A ladder of bounds on the lowest ¹Σ⁺, ³Σ⁺ and ³Π levels of NeN¹⁵⁺ at R = 0.4 bohr

Two electrons move in the continuum around fixed nuclei: Ne and N are a distance R apart, where R = 0.4. In atomic units Ĥ = h₁ + h₂ + 1/r₁₂, with h = −∇²/2 − 10/r_Ne − 7/r_N. Energies omit the nuclear repulsion, 70/0.4 = 175. The point group is C∞v, of whose rotations about the z axis only multiples of 45° are used to sort the states. In each of the sectors ¹Σ⁺ (totally symmetric), ³Σ⁺ and ³Π (transforming like x), the levels are E₀ ≤ E₁ ≤ …, with each multiplet counted once. Enclose E₀.

Bounds are rounded outwards (lower ones and ρ down, upper ones up). Percentage gaps come from the printed numbers.

The simplest bound unites the centres. With the hydrogen-like g_A = −∇²/2 − 17/r_A, h = (10/17)g_Ne + (7/17)g_N, so dropping the repulsion and filling each g's shells gives at least −289 for singlets (1s²) and −180.625 for triplets (1s 2s). The states of h below −7.6 are counted by the eigenvalues above 1 of its Birman–Schwinger kernel. Expanding that in 1300 Sturmians, with a bound on the rest, shows that eigenvalue number 30 is at most 0.964, so there are only 29: 9×σ + 6×π + 3×δ + φ. Gaussian orbitals |i⟩ approximate those, and 3×σ + 2×π more allow for correlation. Bounds on their residuals prove h ≥ Σ eᵢ|i⟩⟨i| − 7.6(1 − P), where P projects on all 36. These are the main ones used below, with their radius about the centre of charge, their mean inverse distance from each kind of centre (which shows where they sit) and their e:

orbital | √⟨r²⟩ | ⟨1/r_Ne⟩ | ⟨1/r_N⟩ | e
1σ | 0.226 | 9.59 | 2.87 | −68.296
2σ | 0.309 | 3.39 | 7.20 | −46.622
1π | 0.434 | 2.87 | 2.44 | −27.157
3σ | 0.597 | 2.73 | 1.71 | −22.927
4σ | 0.53 | 2.64 | 2.76 | −19.338
5σ | 0.75 | 1.69 | 2.22 | −17.602
2π | 0.65 | 1.94 | 2.01 | −16.595
3π | 0.96 | 1.45 | 1.32 | −13.288
4π | 1.1 | 1.11 | 1.13 | −9.275

¹Σ⁺ has 12·13/2 (σ⊗σ) + 8·9/2 (π⊗π) + 3·4/2 (δ⊗δ) + 1·2/2 (φ⊗φ) = 121 configurations. ³Σ⁺ has 12·11/2 (σ⊗σ) + 8·7/2 (π⊗π) + 3·2/2 (δ⊗δ) = 97 configurations. ³Π has 12·8 (σ⊗π) + 8·3 (π⊗δ) + 3·1 (δ⊗φ) = 123 configurations. Without repulsion a configuration has its bare energy, the sum of its e. A state with an electron outside P is only known to lie above −68.296 − 7.6 = −75.896, a ceiling on every bound from these orbitals. Bazley's projection restores part of the repulsion: by Cauchy–Schwarz, 1/r₁₂ is at least the operator that is (Q r₁₂ Q)⁻¹ on a set Q of configurations and 0 elsewhere, so that replacement lowers every level.

Alone in Q, a configuration is lifted by 1/⟨r₁₂⟩, which is less than its true ⟨1/r₁₂⟩, while the others stay at their bare energies. The lowest few are:

sector | configuration | bare | ⟨r₁₂⟩ | bare + 1/⟨r₁₂⟩ | ⟨1/r₁₂⟩
¹Σ⁺ | (1σ)² | −68.296 − 68.296 = −136.592 | 0.2325 | −132.29 | 5.95
¹Σ⁺ | 1σ 2σ | −68.296 − 46.622 = −114.918 | 0.3796 | −112.28 | 3.60
¹Σ⁺ | (2σ)² | −46.622 − 46.622 = −93.244 | 0.3164 | −90.08 | 4.47
¹Σ⁺ | 1σ 3σ | −68.296 − 22.927 = −91.223 | 0.5375 | −89.36 | 2.59
³Σ⁺ | 1σ 2σ | −68.296 − 46.622 = −114.918 | 0.4407 | −112.65 | 2.55
³Σ⁺ | 1σ 3σ | −68.296 − 22.927 = −91.223 | 0.5511 | −89.41 | 2.15
³Σ⁺ | 1σ 4σ | −68.296 − 19.338 = −87.634 | 0.5396 | −85.78 | 2.27
³Σ⁺ | 1σ 5σ | −68.296 − 17.602 = −85.898 | 0.7744 | −84.61 | 1.53
³Π | 1σ 1π | −68.296 − 27.157 = −95.453 | 0.4630 | −93.29 | 2.55
³Π | 1σ 2π | −68.296 − 16.595 = −84.891 | 0.6488 | −83.35 | 1.85
³Π | 1σ 3π | −68.296 − 13.288 = −81.584 | 0.9106 | −80.49 | 1.37
³Π | 1σ 4π | −68.296 − 9.275 = −77.571 | 1.046 | −76.61 | 1.11

With Q made of all configurations of the lowest orbitals (14 s in all), each sector's first two levels are bounded as follows:

orbitals | size of Q in ¹Σ⁺ | E₀ ≥ | E₁ ≥ | size of Q in ³Σ⁺ | E₀ ≥ | E₁ ≥ | size of Q in ³Π | E₀ ≥ | E₁ ≥
1 | 1 | −132.291 | −114.918 | 0 | −114.918 | −91.223 | 0 | −95.453 | −84.891
2 | 3 | −132.097 | −112.079 | 1 | −112.649 | −91.223 | 0 | −95.453 | −84.891
4 | 4 | −132.077 | −112.076 | 1 | −112.649 | −91.223 | 2 | −93.292 | −84.891
5 | 7 | −131.983 | −112.062 | 3 | −112.622 | −89.398 | 3 | −93.271 | −84.891
7 | 16 | −131.939 | −111.947 | 10 | −112.566 | −89.374 | 5 | −93.270 | −84.891
13 | 22 | −131.927 | −111.941 | 13 | −112.563 | −89.368 | 18 | −93.171 | −83.318
17 | 52 | −131.887 | −111.903 | 39 | −112.541 | −89.302 | 30 | −93.167 | −83.317
29 | 73 | −131.881 | −111.900 | 54 | −112.540 | −89.299 | 75 | −93.139 | −83.245
31 | 94 | −131.679 | −111.780 | 73 | −112.473 | −89.211 | 87 | −93.128 | −83.243
36 | 121 | −131.392 | −111.598 | 97 | −112.421 | −89.158 | 123 | −93.008 | −83.147

For a normalized ψ of K symmetrized correlated Gaussians, λ = ⟨Ĥ⟩ is an upper bound and r = (Ĥ − λ)ψ is the residual. If λ < ρ ≤ E₁, then (Ĥ − E₀)(Ĥ − ρ) ≥ 0, which gives Temple's E₀ ≥ λ − ‖r‖²/(ρ − λ). Even with half its kinetic energy, h is certified to stay above −124. So with T the electrons' kinetic energy and any s > 0, Ĥ + c ≥ (T + s)/2 for c = 248 + s/2. Dividing the product by Ĥ + c discounts the residual's short wavelengths, and gives the weighted bound E₀ ≥ λ − μ(ρ + c)/(ρ − λ) for a certified μ ≥ 2⟨r|(T + s)⁻¹|r⟩. Both norms are rounded up far enough to cover the rounding of λ.

¹Σ⁺ has ρ = −111.6, s = 50 and c = 273:

K | λ | ‖r‖² | μ | Temple's bound | weighted bound | seconds
4 | −129.556 | 3320 | 2.30 | −314.5 | −150.230 | 0.1
8 | −130.572 | 2230 | 0.572 | −248.2 | −135.439 | 0.3
16 | −130.770 | 1070 | 0.118 | −186.6 | −131.764 | 0.6
32 | −130.817 | 487 | 0.0146 | −156.2 | −130.940 | 1.4
64 | −130.8226 | 164 | 0.00121 | −139.36 | −130.8328 | 3.3
128 | −130.823014 | 66.8 | 7.34×10⁻⁵ | −134.30 | −130.823631 | 9.4
256 | −130.8230376 | 38.7 | 9.83×10⁻⁶ | −132.84 | −130.8231202 | 34

In the last row ρ − λ = 19.2230376, so the weighted bound subtracts 9.83×10⁻⁶·161.4/19.2230376 ≤ 0.0000826.

³Σ⁺ has ρ = −89.16, s = 50 and c = 273:

K | λ | ‖r‖² | μ | Temple's bound | weighted bound | seconds
4 | −111.056 | 2860 | 2.40 | −241.7 | −131.207 | 0.1
8 | −112.000 | 1870 | 0.698 | −193.9 | −117.619 | 0.2
16 | −112.283 | 978 | 0.173 | −154.6 | −113.659 | 0.6
32 | −112.357 | 440 | 0.0231 | −131.4 | −112.541 | 1.2
64 | −112.3655 | 163 | 0.00182 | −119.39 | −112.3800 | 2.8
128 | −112.36623 | 61.5 | 0.000145 | −115.02 | −112.36738 | 8.8
256 | −112.366277 | 35.2 | 2.10×10⁻⁵ | −113.89 | −112.366444 | 32

In the last row ρ − λ = 23.206277, so the weighted bound subtracts 2.10×10⁻⁵·183.84/23.206277 ≤ 0.000167.

³Π has ρ = −83.15, s = 50 and c = 273 (its Gaussians also reach ³Φ, which Bazley's bound puts above −76.097):

K | λ | ‖r‖² | μ | Temple's bound | weighted bound | seconds
4 | −91.785 | 1920 | 1.55 | −314.2 | −125.864 | 0.2
8 | −92.667 | 1240 | 0.496 | −223.0 | −102.562 | 0.4
16 | −92.883 | 605 | 0.113 | −155.1 | −95.088 | 0.9
32 | −92.930 | 334 | 0.0156 | −127.1 | −93.233 | 2.1
64 | −92.9358 | 109 | 0.00244 | −104.1 | −92.9832 | 4.8
128 | −92.9366 | 87.1 | 0.000610 | −101.84 | −92.9485 | 16
256 | −92.93678 | 37.9 | 0.000128 | −96.81 | −92.93927 | 48

In the last row ρ − λ = 9.78678, so the weighted bound subtracts 0.000128·189.85/9.78678 ≤ 0.00249.

Here are the lower bounds together. In brackets is each one's gap to the best upper bound, relative to the ionization energy (the ion's ground energy, from a separate trial function, less this level's upper bound: −68.287 + 130.823 = 62.536 for ¹Σ⁺, −68.287 + 112.366 = 44.079 for ³Σ⁺, −68.287 + 92.936 = 24.649 for ³Π).

method | ¹Σ⁺ | ³Σ⁺ | ³Π
united centres | −289 (253%) | −180.625 (155%) | −180.625 (356%)
bare | −136.592 (9.2%) | −114.918 (5.8%) | −95.453 (10%)
Bazley, one configuration | −132.291 (2.3%) | −112.649 (0.64%) | −93.294 (1.4%)
Bazley, 36 orbitals | −131.392 (0.91%) | −112.421 (0.12%) | −93.008 (0.29%)
Temple | −132.84 (3.2%) | −113.89 (3.5%) | −96.81 (16%)
weighted | −130.8231202 (0.00013%) | −112.366444 (0.00038%) | −92.93927 (0.010%)
E₀ ∈ | [−130.8231202, −130.8230376] | [−112.366444, −112.366277] | [−92.93927, −92.93678]

³Σ⁺ − ¹Σ⁺ is in [18.4565936, 18.4568432], and the first row whose bound on ³Σ⁺ proves that order is "bare". ³Π − ¹Σ⁺ is in [37.8837676, 37.8863402], and the first row whose bound on ³Π proves that order is "bare". Adding 175 for the centres puts ¹Σ⁺ above 44.176, at least 138.023 above separated ground-state Ne⁸⁺ + N⁷⁺ (at most −(10 − 5/16)² ≤ −93.847, by a screened 1s² trial function). Adding 175 for the centres puts ³Σ⁺ above 62.633, at least 137.133 above separated ground-state Ne⁹⁺ + N⁶⁺ (−50 − 49/2 = −74.5). The lowest triplet is ³Σ⁺, as the same methods give ³Π ≥ −92.93927, ³Δ ≥ −81.357, ³Φ ≥ −76.097 and at least −75.896 in every other sector. The last trial functions have these means, which are not bounds (Σ runs over the electrons, and equivalent centres are averaged):

state | kinetic energy | r₁₂ | 1/r₁₂ | Σ1/r_Ne | Σ1/r_N
¹Σ⁺ | 88.836 | 0.248 | 5.556 | 18.364 | 5.939
³Σ⁺ | 84.641 | 0.446 | 2.512 | 12.920 | 10.046
³Π | 64.515 | 0.480 | 2.459 | 12.287 | 5.291